Casimir bounds for spins 1 on an 8-site fragment of the triangular lattice

All 8 sites have spin s = 1. H = Σ J Sᵢ·Sⱼ over 9 bonds:
J = 1 on 1–2, 2–3, 3–4, 3–5, 3–6, 4–6, 5–6, 6–7, 7–8
Bound E₀, the lowest of its 6561 energies, by splitting H into solvable pieces.

Bounds are rounded outwards (lower ones down, upper ones up). Gaps, the slack and its shares come from the printed numbers.

If H is a sum of pieces, E₀ is at least the sum of their lowest eigenvalues. S(A) sums the spins on the sites A, so S(A)² = Σ s(s+1) + 2Σ Sᵢ·Sⱼ. Two such spins of sizes a and b, coupled to c (written a ⊗ b → c), have S(A)·S(B) = [c(c+1) − a(a+1) − b(b+1)]/2. Images are under the 4 symmetries generated by (4 5) and (1 8)(2 7)(3 6).

Minimizing each bond, E₀ ≥ −9×1×(1 + 1) = −18. That would need S₃·S(2,4,5,6) = −4×2 = −8, below its minimum −5.

A star is a site with some of its neighbours. A linear program shares the couplings among stars:
  0.5 S₃·S(4,5,6) ≥ −0.5×1×(3 + 1) = −2; likewise S₆·S(3,4,5)
  S₂·S(1,3) ≥ −1×(2 + 1) = −3; likewise S₇·S(6,8)
  0.5 S₃·S(4,5) ≥ −0.5×1×(2 + 1) = −1.5; likewise S₆·S(4,5)
Pairs in several pieces get their full J: 2×0.5 = 1 on 3–4, 3–6 (and pairs equivalent by symmetry). So E₀ ≥ −2×2 − 2×3 − 2×1.5 = −13. No weights do better: ⟨Sᵢ·Sⱼ⟩ = −2 on 1–2, 7–8; −1 on 2–3, 3–6, 6–7; −1.5 on 3–4, 3–5, 4–6, 5–6 obeys all such inequalities at this energy. But it makes S(3,4,6)² = 6 + 2×(−2×1.5 − 1) = −2, below its minimum 0.

Adding triangles:
  S₂·S(1,3) ≥ −1×(2 + 1) = −3; likewise S₇·S(6,8)
  0.5 S₃·S(4,5) ≥ −0.5×1×(2 + 1) = −1.5; likewise S₆·S(4,5)
  0.25 S(3,4,6)² ≥ 0; likewise S(3,5,6)²
Pairs in several pieces get their full J: 2×0.5 = 1 on 3–4, 3–6 (and pairs equivalent by symmetry). Subtract the squares' s(s+1) terms, 1.5×2 = 3. So E₀ ≥ −2×3 − 2×1.5 − 3 = −12. Bicliques such as S(3,6)·S(4,5) gain nothing.

S(A)², S(B)² and S(A)·S(B) commute, so mixed pieces are solvable too, bonded or not:
  S₂·S(1,3) ≥ −1×(2 + 1) = −3; likewise S₇·S(6,8)
  S₄·S(3,6) + 0.25 S(3,6)² is least at 1 ⊗ 2 → 1: (−3) + 0.25×6 = −1.5 [2 images]
Pairs in several pieces get their full J: 2×0.5 = 1 on 3–6 (and pairs equivalent by symmetry). Subtract the squares' s(s+1) terms, 1×2 = 2. So E₀ ≥ −2×3 − 2×1.5 − 2 = −11.

Any state's mean energy bounds E₀ from above. A collinear state with 2, 4, 5, 7 down frustrates 3–6 and gives −8×1 + 1 = −7. In a coupled state Sᵢ acts as gᵢS(A) (projection theorem), with g = 1 at first. Joining A to B adds the energy K times the product S(A)·S(B), where K = Σ J gᵢgⱼ over the bonds between them:
  Align S(1,3) to 2: g = 1/2.
  Align S(4,5) to 2: g = 1/2.
  Align S(6,8) to 2: g = 1/2.
  S(6,8) with S₇, 2 ⊗ 1 → 1: product (2 − 6 − 2)/2 = −3, K = 2×1×(1/2) = 1, energy −3; g scales by (6 − 3)/2 = 3/2 and −1/2.
  S(1,3) with S₂, 2 ⊗ 1 → 1: product (2 − 6 − 2)/2 = −3, K = 2×1×(1/2) = 1, energy −3; g scales by (6 − 3)/2 = 3/2 and −1/2.
  S(1,2,3) with S(6,7,8), 1 ⊗ 1 → 2: product (6 − 2 − 2)/2 = 1, K = 1×(3/4)×(3/4) = 0.5625, energy 0.5625; g scales by 1/2 and 1/2.
  S(1,2,3,6,7,8) with S(4,5), 2 ⊗ 2 → 0: product (0 − 6 − 6)/2 = −6, K = 4×1×(3/8)×(1/2) = 0.75, energy −4.5.
So E₀ ≤ −2×3 + 0.5625 − 4.5 = −9.9375, with S = 0.

method | certified E₀ | relative gap to −10.295
9 bonds | ≥ −18.000 | 75%
+ 26 stars | ≥ −13.000 | 26%
+ 2 triangles | ≥ −12.000 | 17%
+ 1 biclique | ≥ −12.000 | 17%
4 pieces as above | ≥ −11.000 | 6.8%
SDP, ⟨O†O⟩ ≥ 0 for O linear in the spins (13 moments, <0.1 s) | ≥ −14.001 | 36%
SDP, O quadratic (161 moments, 0.1 s) | ≥ −10.338 | 0.42%
collinear | ≤ −7.000 | 32%
coupled | ≤ −9.937 | 3.5%
diagonalization (blocks ≤ 280, <0.1 s) | −10.296 to −10.295 | 0

Uncertified ⟨Sᵢ·Sⱼ⟩, averaged over images, in the ground state (coupled state in brackets): −1.744 (−1.500) on 1–2, −1.144 (−1.500) on 2–3, −1.322 (−1.125) on 3–4, 0.771 (0.563) on 3–6. The last split's slack, −10.295 + 11 = 0.705, divides among its pieces by how far their means in that state (from unrounded correlations) exceed their minima:
piece | mean | minimum | share with images
S₄·S(3,6) + 0.25 S(3,6)² | −1.26 | −1.5 | 68%
S₂·S(1,3) | −2.888 | −3 | 32%

Diagonalization finds S = 0 for the ground state. It puts other total spins, led by 1, above −9.877, so at least 0.418 higher.